Weighted Anderson clusters for a spin-½ Heisenberg strip with four sites, one triangle and one pentagon per cell

Each cell n ∈ ℤ has spins aₙ, bₙ, cₙ and dₙ of length ½ (ħ = 1), and

H = Σₙ [aₙ·bₙ + aₙ·cₙ + aₙ·dₙ + bₙ·aₙ₊₁ + cₙ·dₙ + dₙ·bₙ₊₁].

Bound the ground-state energy per cell, e, by sharing each coupling among its copies in a finite cluster, equally and then optimally.

Gaps come from the printed, rounded bounds.

If the translates of K add up to H, then e is at least K's lowest level. All bounds are verified and rounded outwards. On the consecutive sites d₁, a₂, b₂, c₂, d₂, a₃ (written d₁…a₃), equal shares give

K = a₂·b₂ + a₂·c₂ + a₂·d₂ + b₂·a₃ + c₂·d₂ + d₁·b₂.

The sectors of K begin at −1.914 for total spin 0 (5 multiplets), −2 for 1 (9), −0.781 for 2 (5) and 1.5 for 3 (1). So e ≥ −2.

On c₁…a₃, equal shares give

K = a₂·b₂ + a₂·c₂ + a₂·d₂ + b₂·a₃ + (1/2) (c₁·d₁ + c₂·d₂) + d₁·b₂.

The sectors of K begin at −2.2612 for total spin ½ (14 multiplets), −1.894 for 3/2 (14), −0.792 for 5/2 (6) and 1.5 for 7/2 (1). So e ≥ −2.262.

The lowest multiplet has ⟨c₁·d₁⟩ = −0.62 and ⟨c₂·d₂⟩ = 0.25. To first order, moving part of a positive coupling to a copy with a higher mean raises the level. Optimizing and rounding gives

K = a₂·b₂ + a₂·c₂ + a₂·d₂ + b₂·a₃ + 0.12 c₁·d₁ + 0.88 c₂·d₂ + d₁·b₂.

The sectors of K begin at −1.965 for total spin ½, −1.885 for 3/2, −0.783 for 5/2 and 1.5 for 7/2. So e ≥ −1.965.

Matrix-product states of bond dimension χ give e ≤ −1.615 (χ = 2), −1.770 (χ = 4), −1.815 (χ = 8), −1.822 (χ = 16) and −1.823 (χ = 32 to 48). For 12 of the 30 clusters tried, picked by their results, the table has the lower bound with equal shares, that level's total spin, and the bound with optimized shares. A gap is the distance to −1.823 as a fraction of |e| ≈ 1.823.

cluster | spins | states | equal shares | total spin | gap | optimized | gap | time
d₁…a₃ | 6 | 64 | −2 | 1 | 9.7% | −2 | 9.7% | 0.01 s
c₁…a₃ | 7 | 128 | −2.262 | ½ | 24% | −1.965 | 7.8% | 0.04 s
b₁…a₃ | 8 | 256 | −2.082 | 1 | 14% | −1.956 | 7.3% | 0.03 s
a₁…a₃ | 9 | 512 | −2.059 | ½ | 13% | −1.901 | 4.3% | 0.08 s
a₁…b₃ | 10 | 1024 | −2.012 | 0 | 10% | −1.894 | 3.9% | 0.1 s
b₁…c₃ | 10 | 1024 | −2.115 | 1 | 16% | −1.908 | 4.7% | 0.1 s
c₁…d₃ | 10 | 1024 | −2.120 | 0 | 16% | −1.910 | 4.8% | 0.1 s
d₁…a₄ | 10 | 1024 | −1.932 | 1 | 6.0% | −1.873 | 2.7% | 0.1 s
c₁…a₄ | 11 | 2048 | −1.955 | ½ | 7.2% | −1.868 | 2.5% | 0.1 s
a₁…d₃ | 12 | 4096 | −2.032 | 0 | 11% | −1.863 | 2.2% | 0.4 s
a₁…a₄ | 13 | 8192 | −1.955 | ½ | 7.2% | −1.852 | 1.6% | 0.6 s
d₁…a₅ | 14 | 16384 | −1.898 | 1 | 4.1% | −1.845 | 1.2% | 2 s

So −1.845 ≤ e ≤ −1.823. The lower bound comes from the row d₁…a₅, by a separate certificate that is not printed. Optimized, d₁…a₄ already beats the −1.898 of 14 spins with equal shares. The cluster c₁…d₃, which cuts a₁·c₁, a₁·d₁, b₁·a₂ on the left and b₃·a₄, d₃·b₄ on the right, leaves an optimized gap of 0.087, which is 1.7 times the 0.050 of d₁…a₄, which cuts a₁·d₁, b₁·a₂, c₁·d₁ on the left and a₄·b₄, a₄·c₄, a₄·d₄, d₃·b₄ on the right.

On d₁…a₅, the rounded shares below, listed from left to right, prove e ≥ −1.846. This cluster's −1.845 in the table above uses the shares before rounding. At the optimum, some state of the lowest level gives all copies of a term one mean. The means are uncertified.

term | copies' means at equal shares | new shares | common mean at the optimum | trial state
aₙ·bₙ | −0.37, −0.37, −0.35 | 0.08, 0.5, 0.42 | −0.382 | −0.402
aₙ·cₙ | −0.48, −0.28, 0.00 | 0.27, 0.4, 0.33 | −0.286 | −0.276
aₙ·dₙ | 0.18, 0.14, 0.00 | 0.35, 0.41, 0.24 | 0.125 | 0.118
bₙ·aₙ₊₁ | −0.32, −0.38, −0.49 | 0.22, 0.58, 0.2 | −0.374 | −0.336
cₙ·dₙ | −0.41, −0.57, −0.75 | 0.46, 0.36, 0.18 | −0.547 | −0.547
dₙ·bₙ₊₁ | −0.48, −0.42, −0.33 | 0.08, 0.6, 0.32 | −0.382 | −0.381

Periodic rings have the uncertified energies per cell −1.9195 for 2 cells (below [−1.845, −1.823]), −1.8518 for 3 (below) and −1.8352 for 4 (inside).

With coupling J on dₙ·bₙ₊₁, the cluster c₁…a₃ has these rounded best shares. The upper bounds use χ ≤ 16.

J | equal-share bound | shares of cₙ·dₙ | e ≥ | e ≤
0.25 | −2.113 | 0.1, 0.9 | −1.768 | −1.645
0.5 | −2.141 | 0.1, 0.9 | −1.813 | −1.678
1.5 | −2.467 | 0.1, 0.9 | −2.215 | −2.068
2 | −2.733 | 0.1, 0.9 | −2.521 | −2.401